Bound states of a waveguide dead end with one lead

· A · · ·
B C D E ·
F · · G H
· · · · ↓

A to H are unit squares. The arrow continues its row or column to infinity. With hard walls, bound the eigenvalues λₙ of −∇² below the continuum.

Bounds are rounded outwards (lower ones down, upper ones up). Gaps and binding energies come from the printed numbers.

The lead is 1 wide, so the continuum's edge is π² = 9.869604. Hersch's method gives each shared border its own number p, and adds p∫ψ² over that border to the energy on one side and −p∫ψ² on the other, which changes nothing in total. Each piece then separates into intervals with these Robin coefficients at their ends (∞ at walls), and λ₁ is at least the lowest piece's level. The table gives each interval's two coefficients and its ground state, with rounded constants and coordinates measured within the piece, and adds up the exact levels, each rounded down.

piece | x ends: ground state | y ends: ground state | level ≥
A | (∞, ∞): sin(πx) | (−1.9, ∞): sinh(1.80(1−y)) | 9.86 − 3.24 = 6.62
B | (∞, −0.5): sin(1.17x) | (1.9, ∞): sin(2.27(1−y)) | 1.35 + 5.14 = 6.49
C | (0.5, 1): cos(1.14x − 0.41) | (∞, 1.9): sin(2.27y) | 1.29 + 5.14 = 6.43
D | (−1, −1.5): cosh(1.81x − 0.62) | (∞, ∞): sin(πy) | −3.28 + 9.86 = 6.58
E | (1.5, ∞): sin(2.17(1−x)) | (−0.3, ∞): sin(1.35(1−y)) | 4.72 + 1.82 = 6.54
F | (∞, ∞): sin(πx) | (∞, −1.9): sinh(1.80y) | 9.86 − 3.24 = 6.62
G | (∞, 0.5): sin(1.84x) | (∞, 0.3): sin(1.74y) | 3.37 + 3.03 = 6.40
H | (−0.5, ∞): sin(1.17(1−x)) | (1.84, ∞): sin(2.26(1−y)) | 1.35 + 5.08 = 6.43

The lead at H, with p = −1.84, has π² − 1.84² ≥ 6.48. So λ₁ ≥ 6.40.

Cutting off a lead 1.5 widths down with a Robin wall of coefficient κ leaves a tail that costs at least its threshold minus κ². So λₙ is at least the smaller of that and the cut region's n-th level, which finite elements bound by Lehmann–Goerisch. The same functions, with tails that decay at the rate κ, give upper bounds. Binding is the edge minus the upper bound.

n | κ | lower | upper | binding/edge | gap/binding
1 | 1.476 | 7.68838 | 7.68854 | 22.1% | 0.0073%
2 | 1.287 | 8.21080 | 8.21103 | 16.8% | 0.014%
3 | 0.02786 | 9.86849 | 9.86882 | 0.0079% | 42%

Neumann cuts at the arrows' tails leave level 4 at or above 11.00, so exactly three levels lie below the edge. The maps give the trial probabilities in percent (uncertified), with the sign of ψ, or ± where both signs matter.

n = 1, with under 1% in the lead:
 · 10  ·  ·  ·
18 52 10  4  ·
 3  ·  ·  2  1

n = 2, with 7% in the lead:
  ·  −1   ·   ·   ·
 −3  −5  +3 +21   ·
 <1   ·   · +35 +25

n = 3, with 89% in the lead:
 · <1  ·  ·  ·
−1 <1 +2 +4  ·
<1  ·  · ±1 −3